15 spin-polarized electrons on Haldane's sphere at 2l = 26 with softened Coulomb repulsion

N = 15 spin-polarized electrons share the 27 orbitals of one Landau level on a sphere, a finite shell with l = 13. That is the value 2l = (5/3) N + 1 of Jain's ν = 3/5 state. With n_m the number of pairs of angular momentum 2l − m (m odd), and Haldane's pseudopotentials V_m as coefficients,
H = 0.2567 n₁ + 0.216 n₃ + 0.1911 n₅ + 0.1743 n₇ + 0.1623 n₉ + 0.1534 n₁₁ + 0.1466 n₁₃ + 0.1415 n₁₅ + 0.1375 n₁₇ + 0.1346 n₁₉ + 0.1324 n₂₁ + 0.131 n₂₃ + 0.1302 n₂₅.
These are the rounded values for 1/√(r² + 9) (in units of e²/εℓ) in the n = 0 Landau level, with r the chord in magnetic lengths ℓ and radius √13. There is no neutralizing background. Bound the ground-state energy E.

Bounds are rounded outwards (lower ones down, upper ones up), and the certificate's constant down. Gaps come from the printed numbers.

The 13 numbers n_m ≥ 0 sum to 105. Spread evenly over the pair states they give 18.9367, the mean energy of all 1.7×10⁷ states. The occupations 111000000111111111000000111 of the L_z orbitals give E ≤ 18.6557. An unrestricted determinant (0.4 s) gives E ≤ 18.6251. The best vector in 332,578 occupation states (78 s) gives E ≤ 18.5586. Gaps to the best upper bound are given as shares of the 0.3781 gained below that mean.

Minimizing ⟨H⟩ over mean n_m, under conditions that every state obeys, bounds E from below. The rank-k density multipole has the square G_k = 15 + 2 Σ R_k(m) n_m ≥ 0, where the 6j symbol in R_k(m) = 27(−1)^m{13 13 26−m; 13 13 k} makes it a polynomial in x = (26 − m)(27 − m)/364 − 1: R₁ = x, R₂ = (1092 x² + 3 x − 364)/725. The twelve holes form h_m = n_m − (1/9) w_m ≥ 0 pairs in a channel of w_m states, so n₁ ≥ 17/3, n₃ ≥ 47/9, n₅ ≥ 43/9 and so on.
With G₁ alone, the minimum 17.5863 has n₇ ≈ 45.41 and n₉ ≈ 59.59, where R₁ ≈ 0.044, −0.159 and G₁ = 0. Dually, with rounded multipliers, every V_m ≥ 0.1717 + 0.0590 R₁, and Σ R_k n_m ≥ −7.5, so E ≥ 105·0.1717 − 7.5·0.0590 ≥ 17.5860.
With G₁ and G₂ alone, the minimum 18.2525 has n₅ ≈ 64.36, n₇ ≈ 15.01 and n₂₅ ≈ 25.63, where R₂ ≈ −0.392, −0.499, 0.984 and G₁ = G₂ = 0. Dually, again with rounded multipliers, every V_m ≥ 0.1797 + 0.0665 R₁ + 0.0169 R₂, so E ≥ 105·0.1797 − 7.5·0.0834 ≥ 18.2430.
With G₁, …, G₃ alone, the minimum 18.4791 has n₃ ≈ 32.75, n₅ ≈ 23.75, n₁₃ ≈ 0.767 and n₁₅ ≈ 47.74, where R₃ ≈ −0.433, −0.364, 0.441, 0.314 and G₁ = G₂ = G₃ = 0.
With G₁, …, G₄ alone, the minimum 18.5115 has n₁ ≈ 0.719, n₃ ≈ 42.57, n₁₁ ≈ 38.62, n₁₃ ≈ 12.29 and n₂₅ ≈ 10.81, where R₄ ≈ −0.256, −0.338, 0.010, −0.285, 0.945 and G₁ = G₂ = G₃ = G₄ = 0.
Each row gives the bound, and the multipole that its minimum violates most, both from unrounded n_m.
conditions | E ≥ | gap | worst multipole | time
G_k, k ≤ 1 | 17.5863 | 257% | G₂ = −86 | <1 ms
G_k, k ≤ 2 | 18.2525 | 81% | G₃ = −84 | <1 ms
G_k, k ≤ 3 | 18.4791 | 21% | G₄ = −43 | 1 ms
G_k, k ≤ 4 | 18.5115 | 12% | G₁₁ = −39 | 2 ms
G_k, k ≤ 5 | 18.5212 | 9.9% | G₁₀ = −20 | 2 ms
G_k, k ≤ 6 | 18.5212 | 9.9% | G₁₀ = −20 | 3 ms
G_k, k ≤ 8 | 18.5212 | 9.9% | G₁₀ = −20 | 3 ms
G_k, k ≤ 10 | 18.5220 | 9.7% | G₁₂ = −19 | 6 ms
G_k, k ≤ 12 | 18.5226 | 9.5% | G₂₀ = −5.5 | 10 ms
G_k, k ≤ 16 | 18.5235 | 9.3% | G₂₂ = −3.7 | 10 ms
G_k, k ≤ 20 | 18.5235 | 9.3% | G₂₂ = −3.7 | 20 ms
G_k, k ≤ 26 | 18.5238 | 9.2% | all ≥ 0 | 20 ms
all G_k, holes | 18.5267 | 8.4% | all ≥ 0 | 30 ms
Onsager's choice, subtracting the potential's own multipole expansion, gives 18.5127 (gap 12%).

A rounded certificate for the full linear program subtracts
0.03712 G₁ + 0.01323 G₂ + 0.00389 G₃ + 0.00075 G₄ + 0.00003 G₁₁ + 0.00005 G₁₄ + 0.00006 G₂₂ + 0.0028 h₁ + 0.00008 h₇ + 0.00007 h₉ + 0.00012 h₁₉ + 0.00002 h₂₁
from H, leaving the constant −0.8102400 and pair energies ≥ 0.1841440. So E ≥ 105·0.1841440 − 0.8102400 ≥ 18.5248. The best trial state's excess of 0.0338 over that sits, by unrounded values, in G₃ (31%), G₂ (23%), h₁ (23%) and G₄ (11%), with the other 12% in smaller terms. The unrounded certificate, which isn't printed, proves the stronger 18.5267.

For cubic O, O†O + OO† has no three-body part, so it constrains the n_m too. Its positivity for O = a†a†a† (T1: 35 blocks up to 5×5, 70 ms) gives 18.5349 (gap 6.3%). Adding O = a†a†a (T2: 39 blocks up to 13×13, 0.2 s) gives 18.5506 (gap 2.1%). In all, 18.5506 ≤ E ≤ 18.5586, with the lower bound from the run with T2, whose own certificate isn't printed.

The mean n_m for m ≤ 19 at each optimum, and the structure factor from all the unrounded n_m (uncertified):
m | x | spread evenly | linear program | + T1, T2 | best trial
1 | 0.79 | 15.26 | 5.67 | 8.23 | 8.41
3 | 0.52 | 14.06 | 24.06 | 19.26 | 19.80
5 | 0.27 | 12.86 | 17.22 | 14.38 | 13.21
7 | 0.04 | 11.67 | 4.33 | 10.84 | 10.22
9 | −0.16 | 10.47 | 3.89 | 9.76 | 10.37
11 | −0.34 | 9.27 | 14.34 | 9.36 | 10.26
13 | −0.50 | 8.08 | 16.22 | 8.74 | 9.03
15 | −0.64 | 6.88 | 7.31 | 7.52 | 7.23
17 | −0.75 | 5.68 | 2.13 | 6.09 | 5.60
19 | −0.85 | 4.49 | 1.67 | 4.60 | 4.33
G_k/15 for k = 1, …, 12, linear program: 0, 0, 0, 0, 0.32, 3.15, 0.56, 0.57, 0.70, 0.66, 0, 0.22.
+ T1, T2: 0.00, 0.02, 0.11, 0.33, 0.99, 1.19, 0.98, 0.76, 0.57, 0.43, 0.34, 0.29.
Best trial: 0.00, 0.04, 0.18, 0.34, 0.77, 1.28, 1.06, 0.76, 0.54, 0.38, 0.29, 0.27.

Adding ⟨H⟩ ≤ 18.5586 and extremizing each quantity proves that every ground state has 7.66 ≤ ⟨n₁⟩ ≤ 9.91, 14.51 ≤ ⟨n₃⟩ ≤ 22.10, 8.59 ≤ ⟨G₆⟩ ≤ 28.72 and G₁ ≤ 0.220. As L(L + 1) = 182 G₁, its angular momentum is L ≤ 5, out of a possible 90.